Temple and Schur bounds for Mn₅ as a four-armed star

Sites 1, 3, 4, 5 are Mn⁴⁺ (s = 3/2); site 2 is Mn³⁺ (s = 2). H = Σ J Sᵢ·Sⱼ over 4 bonds (model values, cm⁻¹):
J = 60 on 1–2
J = 30 on 1–3, 1–4, 1–5
Bound E(S), the lowest energy of total spin S, and find the ground state's spin.

Bounds are rounded outwards (lower ones down, upper ones up), and the squared elements w and the terms of Schur's sum are rounded up. Errors and differences come from the printed numbers.

With S(…) summing spins, H is H₀ = 30 S₁·S(2,3,4,5) plus V = 30 S₁·S₂. If S(2,5), S(2,4,5) and S(2,3,4,5) have spins a, b and c, H₀ has Kambe's levels ε = −15 c(c+1) + 15 S(S+1) − 56.25. Also 30 S₁·S₂ ≥ −30×(3/2)×(2 + 1) = −135.

By Weyl, a sector's nth level is at least its nth ε − 135; ρ is this bound for n = 2. Its first Kambe state has ⟨H⟩ = η ≥ E, where each bond of V adds J × projection factors × the dot product of the groups it joins. V's squared elements w to other states follow from 6j symbols, and only nonzero ones are listed. Temple gives E ≥ η − Σw/(ρ − η) if η < ρ. The Schur complement gives E ≥ L if L < ρ and Σ w/(ε − 135 − L) ≤ η − L.

S = 5, 20 multiplets: (a, b, c) = (7/2, 5, 13/2) at ε = −337.5, (5/2, 4, 11/2) at −142.5, (7/2, 4, 11/2) at −142.5, (7/2, 5, 11/2) at −142.5, …
  η = −337.5 + 30×(4/13)×(−45/4) = −11475/26, between −441.347 and −441.346, and ρ = −277.5.
  To (5/2, 4, 11/2) at −142.5: w = 30²×15/13 < 1039
  To (7/2, 4, 11/2) at −142.5: w = 30²×6/13 < 415.4
  To (7/2, 5, 11/2) at −142.5: w = 30²×42/169 < 223.7
  Temple: E ≥ −441.347 − 1678.1/163.846 ≥ −451.59.
  Schur: L = −451.02 works, as 1039/173.52 + 415.4/173.52 + 223.7/173.52 ≤ 5.988 + 2.394 + 1.29 = 9.672 ≤ 9.673.

S = 4, 31 multiplets: (a, b, c) = (5/2, 4, 11/2) at ε = −292.5, (7/2, 4, 11/2) at −292.5, (7/2, 5, 11/2) at −292.5, (3/2, 3, 9/2) at −127.5, …
  η = −292.5 + 30×(2/7)×(−39/4) = −5265/14, between −376.072 and −376.071. The lowest ε is degenerate, so Weyl's E ≥ −427.5 stands.

S = 3, 39 multiplets: (a, b, c) = (3/2, 3, 9/2) at ε = −247.5, (5/2, 3, 9/2) at −247.5, (7/2, 3, 9/2) at −247.5, (5/2, 4, 9/2) at −247.5, …
  η = −247.5 + 30×(4/15)×(−33/4) = −313.5. The lowest ε is degenerate, so Weyl's E ≥ −382.5 stands.

Diagonalization certifies −447.7579 ≤ E(5) ≤ −447.7578. Errors from that upper end, relative to η − E ≈ −441.346 + 447.7578 = 6.4118, with Schur and Ritz keeping the lowest Kambe states exactly:
  Weyl: ≥ −472.5 (386%)
  Temple: ≥ −451.59 (60%)
  1 state: ≥ −451.02 (51%), ≤ −441.346 (100%)
  4 states: ≥ −447.849 (1.4%), ≤ −447.53 (3.6%)
  10 states: ≥ −447.7590 (0.019%), ≤ −447.7536 (0.066%)
Second-order perturbation theory, −441.346 − 1039/195 − 415.4/195 − 223.7/195 ≈ −449.95, is too low by 34% of η − E.

For other spins Weyl gives E(2) ≥ −337.5 from (1/2, 2, 7/2), E(1) ≥ −292.5 from (1/2, 1, 5/2), E(6) ≥ −292.5 from (7/2, 5, 13/2), and no less for the rest. So S = 5 is lowest, by between −427.5 + 447.7578 = 20.2578 and −376.071 + 447.7579 = 71.6869 cm⁻¹.